Stark shift of 1,3-oxathiole at 200 kV/cm

Treat 1,3-oxathiole (SMILES C1=CSCO1) as a rigid rotor with principal axes a, b and c, ignoring nuclear spin. Its calculated dipole (B3LYP/def2-SVPD) is 0.41 D along the a axis and 0.09 D along the b axis. With no angular momentum about the field, a state is a function of the field's direction n = (x, y, z) in the frame (a, b, c). In GHz, with its rounded rotational constants, a coupling of 0.5034 per D·kV/cm and L = −i n×∇ on the unit sphere,

H = 7.49 L_x² + 4.82 L_y² + 2.99 L_z² − 41.3x − 9.1y.

Bound its lowest eigenvalue E, and how well 200 kV/cm orients the dipole. All claims are about this model, not about experiment.

Bounds, including derived ones and any figure marked "at least", are rounded outwards (lower ones down, upper ones up), and the field term's minimum is rounded down. Gaps and percentages come from the printed bounds.

The field term alone gives E ≥ −42.2907. To use the kinetic energy, take Barta's bound E ≥ min Hψ/ψ with ψ = exp(k·n). The linear part of this local energy is (7.81k_x − 41.3)x + (10.48k_y − 9.1)y, when k_z = 0, and the rest is −7.49(n×k)_x² − 4.82(n×k)_y² − 2.99(n×k)_z². Cancelling the linear part, with k ≈ (5.29, 0.868, 0), proves E ≥ −141, worse than before. The better choice k = (1.8, 0.36, 0) has

Hψ/ψ ≈ −27.242x − 5.327y − 0.388x² + 3.875xy − 9.688y² − 16.588z².

Add 16.59(x² + y² + z² − 1), which is zero, and complete the squares:

16.2(x + 0.1196y − 0.8407)² + 6.671(y − 0.1551)² + 0.002496z² − 28.201.

Done in exact fractions, this gives E ≥ −28.21.

From above, k = (2.3, 0.44, 0) has |⟨n⟩| = coth 2|k| − 1/(2|k|) = 0.7866517, with |k| = 2.341709, and energy (0.7866517/2.341709)(3.905·2.3² + 5.24·0.44² − 41.3·2.3 − 9.1·0.44). Hence E ≤ −25.974.

For a convergent ladder, keep the spherical harmonics up to J, and within the rest replace the field term by its minimum, about −42.2907. That lowers H and leaves only shell J + 1 coupled; higher shells lie above 2.99(J + 2)(J + 3) − 42.2907. At J = 0 the coupled levels solve E = −41.3²/[3(−34.48 − E)] − 9.1²/[3(−31.81 − E)], the rest of shell 1 lies at −29.98, and the bound is the least of all these.

J | lower | Ritz (upper) | gap/|E| | time
0 | −48 | 0 | 184% | 5 ms
1 | −37 | −20 | 65% | 4 ms
2 | −27.3 | −25.3 | 7.7% | 5 ms
3 | −26.114 | −26.021 | 0.36% | 6 ms
4 | −26.0749 | −26.0721 | 0.011% | 8 ms
5 | −26.074062 | −26.074013 | 0.00019% | 10 ms
6 | −26.074050 | −26.074049 | 3.8×10⁻⁶% | 9 ms

So the exponentials miss E by 8.2% from below and 0.38% from above, and the ladder passes them at J = 2 and J = 3. Second-order perturbation theory, −(41.3²/7.81 + 9.1²/10.48)/3 = −75.4, is too low by at least 49. Harmonic libration about the field, with quanta 15.90 and 20.45, gives half their sum less 42.2907, or −24.12, too high by at least 1.9. Taken alone, the dipole along a gives [−25.392, −25.391] and the dipole along b gives [−2.2879, −2.2878]; their sum is too low by at least 1.6.

E is concave in the field, and its slope against the relative field is −√(41.3² + 9.1²)⟨cos⟩, for the angle between dipole and field. At 198 and 202 kV/cm it is at least −25.74287 and −26.40571, against at most −26.07404 midway. So (−25.74287 + 26.07404)/0.01 ≤ √(41.3² + 9.1²)⟨cos⟩ ≤ (−26.07404 + 26.40571)/0.01, and for 1,3-oxathiole ⟨cos⟩ lies in [0.7830, 0.7843]. The last Ritz state has ⟨n⟩ = (0.77, 0.149, 0), uncertified, for a dipole along (0.977, 0.215, 0). The next eigenvalue of this H, 7.81 above E without a field, lies in [−6.310948, −6.310934] by the last row's matrices, which is 19.7631 to 19.7632 above it.

Gaps and ratios use the printed bounds unless stated. Intermediate decimals and uncertified values are each rounded from full precision. The comparisons with E use the table's best bounds, which are tighter than the worked exponentials'.